The ground-state spin of Mn₇ as a gyroelongated triangular pyramid

All 7 sites are Mn³⁺ (s = 2). H = Σ J Sᵢ·Sⱼ over 15 bonds (model values, cm⁻¹):
J = 4 on 1–2, 1–3, 1–4, 1–5, 1–7, 2–3, 2–5, 2–6, 2–7, 3–4, 3–6, 3–7, 4–5, 4–6, 5–6
Without diagonalizing, which total spin from 0 to 14 has the least energy E(S)? M is the total Sᶻ.

Bounds are rounded outwards (lower ones down, upper ones up). Differences and the percentage come from the printed bounds.

Lieb–Mattis fails on the loop 1–2–3–1, with its 3 antiferromagnetic bonds. A best collinear state turns 2, 3, 4 down and frustrates 1–5, 1–7, 2–3, 3–4, 5–6, for an energy −240 + 2×80 = −80 and |M| = 2.

S(A) sums the spins on the sites A, and a ⊗ b → c gives the sizes of two spins and of their sum. In a coupled state Sᵢ acts as gᵢS(A) (projection theorem), with g = 1 at first. Joining A to B adds the energy K times the product S(A)·S(B), where K = Σ J gᵢgⱼ over the bonds between them:
  Align S(1,6) to 4: g = 1/2.
  Align S(3,5) to 4: g = 1/2.
  S(1,6) with S(3,5), 4 ⊗ 4 → 4: product (20 − 20 − 20)/2 = −10, K = 4×4×(1/2)×(1/2) = 4, energy −40; g scales by 1/2 and 1/2.
  S(1,3,5,6) with S₄, 4 ⊗ 2 → 2: product (6 − 20 − 6)/2 = −10, K = 4×4×(1/4) = 4, energy −40; g scales by (20 − 10)/6 = 5/3 and −2/3.
  S(1,3,4,5,6) with S₂, 2 ⊗ 2 → 1: product (2 − 6 − 6)/2 = −5, K = 4×4×(5/12) = 20/3, energy −100/3; g scales by 1/2 and 1/2.
  S(1…6) with S₇, 1 ⊗ 2 → 1: product (2 − 2 − 6)/2 = −3, K = 2×4×(5/24) + 4×(1/2) = 11/3, energy −11.
So min E ≤ −2×40 − 100/3 − 11 = −373/3, with S = 1. A matrix-product state certifies E(1) ≤ −129.01. Any sector with a lower bound above that is out.

Split H − 16M into solvable pieces, whose minima add up to a lower bound. M′ is a piece's own M:
  2 S(1,4,5)² − 8M′ is least at spin 1: 2×2 − 8×1 = −4; likewise S(2,5,6)² and S(3,4,6)²
  2 S(1,2,3,7)² − 8M′ is least at spin 1: 2×2 − 8×1 = −4
The pieces' fields total 2×8 = 16 on 1…6; 8 on 7. The field missing on single spins costs at most 8×2 = 16. Subtract the squares' s(s+1) terms, 156. The sum is −3×4 − 4 − 16 − 156 = −188, so at M = S, E(S) ≥ −188 + 16S. That reaches −129.01 at S ≈ 3.69, and excludes S ≥ 4.

A moment bound minimizes ⟨H⟩ requiring only ⟨O†O⟩ ≥ 0 for spin polynomials O of a given degree (at degree 3, scalars and vectors on connected sites), and that S² acts as S(S+1) in the moments used. Optimality adds two facts about a sector's lowest state: ⟨[H, Sᵢ·Sⱼ×Sₖ]⟩ = 0, and ⟨[O, [H, O]]⟩ ≥ 0 for O = Σ c Sᵢ·Sⱼ. Certified bounds on E(S) (costs are for S = 1), with a dash where one wasn't run:
S | multiplets | degree 1 (6 moments, <0.1 s) ≥ | degree 2 (56, <0.1 s) ≥ | + optimality (56, <0.1 s) ≥ | + degree 3 (347, 0.7 s) ≥ | trial ≤
0 | 260 | −152.74 | −130.39 | −130.18 | −128.89 | −128.18
1 | 735 | −155.89 | −131.64 | −131.29 | −129.77 | −129.01
2 | 1085 | −153.01 | −128.35 | −127.95 | −126.28 | −125.75
3 | 1260 | −145.93 | −120.15 | – | – | –
At S = 0 the degree 3 minimization didn't converge, so that bound holds but may be needlessly low.
The spins not listed are already excluded.

Degree 1 removes none; degree 2 removes S = 2 and 3; optimality removes none; degree 3 removes S = 0. E(1) is enclosed to 0.76 cm⁻¹ (0.59% of 129.01). So the ground state has S = 1, and not the collinear 2. The lowest level of another spin lies between −128.89 + 129.01 = 0.12 and −128.18 + 129.77 = 1.59 cm⁻¹ higher.

Uncertified mean ⟨Sᶻᵢ⟩ at M = S = 1 in the last relaxation (trial state in brackets): −0.35 (−0.33) on {1,2,3}, 0.22 (0.21) on {4,5,6}, 1.39 (1.36) on {7}.